The fourth Pᵉ level of four bosons on a centre of charge 10, by projecting the repulsion

Four identical spinless bosons of unit mass and charge −1 move around a fixed charge Z = 10. In the continuum and in atomic units, H = Σᵢ(pᵢ²/2 − 10/rᵢ) + Σᵢ<ⱼ 1/rᵢⱼ. The sector Pᵉ has L = 1 and even parity, with multiplets at E₁ ≤ E₂ ≤ …. Enclose E₄.

Bounds and ranges are rounded outwards (lower ends down, upper ends up), with levels without repulsion and the blocks' levels rounded down. The shares kept and each step's gap come from the printed numbers.

Without repulsion the orbitals lie at −50/n², and Pᵉ begins with 1s²2p3p at −118.056; 1s²2p4p at −115.625; 1s²2p5p at −114.5; 1s²2p6p at −113.889; 1s²2p7p at −113.521. So E₄ ≥ −113.889. As Z → ∞ the fourth level becomes 1s²2p6p. The hydrogenic Slater integrals of 1s²2p6p, in units of Z, are F⁰ = 5/8 for 1s²; F⁰ = 59/243, G¹ = 112/2187 for 1s2p; F⁰ = 0.02748, G¹ = 0.001599 for 1s6p; F⁰ = 0.02576, F² = 0.002683, G⁰ = 7.900×10⁻⁴, G² = 0.001062 for 2p6p.

For a projector P on pair functions, Cauchy–Schwarz gives 1/r₁₂ ≥ P(P r₁₂ P)⁻¹P (Bazley). With a single function this replaces ⟨1/r₁₂⟩ by 1/⟨r₁₂⟩. At Z = 10 the six pairs of 1s²2p6p Pᵉ are:
pair | number | ⟨1/r₁₂⟩ | ⟨r₁₂⟩ | share kept
1s² S | 1 | F⁰ = 6.250 | 0.2188 | 73%
1s2p P° | 2 | F⁰ + G¹/3 = 2.599 | 0.5108 | 75%
1s6p P° | 2 | F⁰ + G¹/3 = 0.2801 | 5.302 | 67%
2p6p Pᵉ | 1 | F⁰ − F²/5 − G⁰ + G²/5 = 0.2465 | 5.332 | 76%
Summed over pairs, that keeps 9.05 of a repulsion of 12.3.

Let P cover all pairs from 1s, 2p–6p, so that a boson outside this set feels no repulsion. Lower all omitted orbitals of each l to the first of them, written for instance ≥3d (Fox). This comparison Hamiltonian splits into blocks. The inner block, with all four in the set, has 160 states, starting at −106.865, −105.469, −104.846 and −104.337. The others have infinitely degenerate levels. Here are the lowest few, one for each symmetry of the core, which is named by its largest component:
1s² S + ≥3d, ≥3d: −95.397 − 50/9 − 50/9 ≥ −106.509
1s²2p P° + ≥7p: −103.794 − 50/49 ≥ −104.815
The first undercuts −104.337, so E₄ ≥ −106.509.

Next we add hydrogenic shells or compact orbitals r^(l+j) exp(−20r), j = 0, 1, …, whose one-boson levels are also replaced by lower bounds. Compact (1,1) means one s and one p in all. At each step E₄ lies above the lesser of the two block columns, and below full CI in the same orbitals, all verified in interval arithmetic. Gaps are relative to 11.400, the best CI energy's rise above −113.889, and times leave out the integrals and the other moves.
step | added | states | inner block's fourth level | lowest other block | CI | gap | seconds | other moves tried, and their gaps
1 | 1s, 2p–6p | 160 | −104.337 | S + ≥3d, ≥3d at −106.509 | −100.935 | 49% | 0.2 | –
2 | 7p–8p, 3d | 728 | −104.495 | P° + ≥9p at −104.391 | −102.219 | 20% | 0.2 | compact (1,1): 39%
3 | compact (1,1) | 1312 | −103.361 | P° + ≥9p at −103.258 | −102.302 | 9.3% | 0.4 | 9p: 20%
4 | compact (2,2,1) | 2862 | −102.948 | P° + ≥9p at −102.848 | −102.400 | 4.8% | 0.6 | 9p: 9.2%
5 | compact (3,3,2,1) | 7068 | −102.768 | P° + ≥9p at −102.672 | −102.448 | 2.8% | 1.3 | 9p: 4.8%; 4d: 4.8%
6 | compact (5,4,3,2) | 16508 | −102.688 | P° + ≥9p at −102.594 | −102.471 | 1.9% | 3.0 | 9p: 2.8%; 4d: 2.8%
7 | compact (7,6,5,4,3) | 83118 | −102.612 | P° + ≥9p at −102.519 | −102.489 | 1.1% | 47 | 9p: 1.9%; 4d: 1.9%
Step 2 moves the limiting block's ≥3d to ≥4d for two bosons, worth 50(1/9 − 1/16 + 1/9 − 1/16) = 4.86, and the bound, now set by the inner block, gains 2.014. Thus −102.612 ≤ E₄ ≤ −102.489, from step 7.

These diagnostics are uncertified, and use unrounded values. The last CI state's repulsion of 10.5 comes mainly from the pair symmetries below. The fourth column is the share that the projection misses in each step's own CI state. The last is how far the fourth inner level, whichever state that then is, falls if this symmetry's repulsion is dropped.
symmetry | pairs | repulsion | missed at steps 1–7 | fall
S | 1.00 | 5.94 | 26%, 26%, 6.5%, 3.2%, 2.3%, 1.8%, 1.2% | 6.02
P° | 4.00 | 4.42 | 25%, 11%, 7.0%, 3.3%, 1.6%, 1.1%, 0.52% | 5.04
Pᵉ | 1.00 | 0.173 | 20%, 1.4%, 1.4%, 1.3%, 1.1%, 1.0%, 0.83% | 0.195
In all 0.099 is missed, 75% of it in S pairs, against a last gap of 0.123. Traces aside, the CI state (in brackets, the inner block's) has 1.999 (2.000) s and 2.000 (2.000) p bosons, and in unscreened orbitals it includes 74% (66%) 1s²2p7p, 7.3% (9.0%) 1s²2p5p, 6.8% (12%) 1s²2p6p and 4.5% (3.8%) 1s²3p7p.

A core with L = 0 and even parity can't couple with a free boson to Pᵉ. The Pᵉ continuum starts at the lowest P° level of three bosons, which a separate calculation puts in [−101.81, −101.80]. So E₄ is bound by 0.67 to 0.82. Step 7's other eigenvalues put E₁ in [−104.830, −104.689], E₂ in [−103.520, −103.385] and E₃ in [−102.929, −102.801]. With the inner block's next level in place of its fourth, the best step gives only E₅ ≥ −102.519, which proves no gap above E₄.

Beyond first order, Δ = E₄ + (41/36)Z² − 1.22541Z lies in [−0.978, −0.854]. Projection and CI at other charges give:
Z = 6 (1s, 2p–11p, 3d–4d, 4f + 14 compact): E₄ in [−34.587, −34.492], Δ in [−0.940, −0.844]
Z = 18 (1s, 2p–7p, 3d + 25 compact): E₄ in [−348.084, −347.752], Δ in [−1.142, −0.809]